Sharing out the kinetic energy in LiH₉¹¹⁺ as a centred octagonal pyramid

Nucleus 1 (charge 3) is at (0,0,0); nuclei 2–9 (charge 1) are at height z = 0, 1 from the z axis, at azimuths 0°, 45°, …, 315°; nucleus 10 (charge 1) is at (0,0,0.6). They are held fixed. An electron in ℝ³, at distances r₁, …, r₁₀ from them, has H = −½Δ − 3/r₁ − 1/r₂ − … − 1/r₁₀ in atomic units. How well do fragments of fewer than 10 nuclei bound its ground energy E from below?

Bounds are rounded outwards (lower ones down, upper ones up). Gaps, and the percentages of them closed, come from the printed bounds.

The point group C₈v makes the sites within {2–9} equivalent. The distances are
site | to 1 | to 2–9 | to 10
1 | – | 1 (×8) | 0.6
2 | 1 | 0.765 (×2), 1.41 (×2), 1.85 (×2), 2 | 1.17
10 | 0.6 | 1.17 (×8) | –

If H is an average of Hamiltonians with charges on fewer sites, E is at least the average of their ground energies, since H's ground state is a trial state for each of these fragments. If each fragment's weight is shared among its images under C₈v, it's enough to match the total charges 3 on {1}, 8 on {2–9} and 1 on {10}. Single atoms do best with charge 12 each and the weights 1/4, 2/3 and 1/12, which gives E ≥ −72. For more sites, a search with linear programs picks weights, and charges in steps of 0.5. Beyond pairs it skips some sets of sites, favouring the most spread out. Pairs are certified in spheroidal coordinates, larger fragments by Birman–Schwinger.

With nearest-neighbour pairs:
−½Δ − 7/r₁ − 2/r₁₀ (sites 0.6 apart) ≥ −27.87, weight 1/7
−½Δ − 7/r₁ − 2.5/r₁₀ ≥ −28.73, weight 2/7
−½Δ − 7/r₂ − 7/r₃ (sites 0.765 apart) ≥ −34.59, weight 4/7
The charges add up: (1/7)(7) + (2/7)(7) = 3 on {1}; (4/7)(14) = 8 on {2–9}; (1/7)(2) + (2/7)(2.5) = 1 on {10}. So E ≥ −(1/7)(27.87) − (2/7)(28.73) − (4/7)(34.59) ≥ −31.96.

With all pairs:
−½Δ − 6/r₁ − 6/r₂ (sites 1 apart) ≥ −24.44, weight 1/2
−½Δ − 6/r₂ − 6/r₆ (sites 2 apart) ≥ −21.01, weight 1/3
−½Δ − 6/r₂ − 6/r₁₀ (sites 1.17 apart) ≥ −23.35, weight 1/6
The charges add up: (1/2)(6) = 3 on {1}; (1/2)(6) + (1/3)(12) + (1/6)(6) = 8 on {2–9}; (1/6)(6) = 1 on {10}. So E ≥ −(1/2)(24.44) − (1/3)(21.01) − (1/6)(23.35) ≥ −23.12.

With triples:
−½Δ − 4/r₁ − 4/r₂ − 4/r₆ (sites 1, 1, 2 apart) ≥ −16.27, weight 3/4
−½Δ − 4/r₂ − 4/r₆ − 4/r₁₀ (sites 2, 1.17, 1.17 apart) ≥ −15.13, weight 1/4
The charges add up: (3/4)(4) = 3 on {1}; (3/4)(8) + (1/4)(8) = 8 on {2–9}; (1/4)(4) = 1 on {10}. So E ≥ −(3/4)(16.27) − (1/4)(15.13) ≥ −15.99.

With quadruples:
−½Δ − 4/r₁ ≥ −8, weight 1/8
−½Δ − 4/r₁ − 2.5/r₂ − 2.5/r₄ − 3/r₇ (sites 1, 1, 1, 1.41, 1.85, 1.85 apart) ≥ −16.08, weight 5/8
−½Δ − 4/r₂ − 4/r₄ − 4/r₇ − 4/r₁₀ (sites 1.41, 1.85, 1.17, 1.85, 1.17, 1.17 apart) ≥ −18.73, weight 1/4
The charges add up: (1/8)(4) + (5/8)(4) = 3 on {1}; (5/8)(8) + (1/4)(12) = 8 on {2–9}; (1/4)(4) = 1 on {10}. So E ≥ −(1/8)(8) − (5/8)(16.08) − (1/4)(18.73) ≥ −15.74.

All 10 nuclei together, with 16 Sturmian shells each, give −14.100 ≤ E ≤ −14.076 in 3.8 s. Gaps are measured from −14.076.
fragments | site sets tried | lower | gap/(−E) | previous gap closed | added time
atoms | 3 | −72 | 412% | – | –
nearest-neighbour pairs | 2 | −31.96 | 127% | 69% | 0.8 s
all pairs | 7 | −23.12 | 64% | 49% | 0.6 s
triples | 8 | −15.99 | 14% | 79% | 6.3 s
quadruples | 9 | −15.74 | 12% | 13% | 10 s

By weight, the chosen pairs are 1.36 apart, against 1.29 over all 45 pairs. Searching again without one pair and its equivalents takes −23.12 to −28.20 for {1,2}, −23.67 for {2,10} and −23.20 for {2,6}. The pair bound lets each fragment choose its own state, with these uncertified moments:
state | ⟨−½Δ⟩ | ⟨1/r⟩ at 1 | ⟨1/r⟩ at 2–9 | ⟨1/r⟩ at 10
{1,2}, charges 6, 6 | 16.5 | 3.41 | 3.41 | –
{2,6}, charges 6, 6 | 18.0 | – | 3.25 | –
{2,10}, charges 6, 6 | 17.1 | – | 3.37 | 3.37
all 10 | 5.0 | 3.12 | 1.00 | 1.68
On average they pay 17.1 of kinetic energy for 40.2 of attraction, where the real state pays 5.0 for 19.1.

The nuclei repel by at least 58.29, so the −31.96 from nearest-neighbour pairs, unlike the atoms' bound, puts this geometry above −4.5, the energy of Li²⁺ and 9 distant bare nuclei.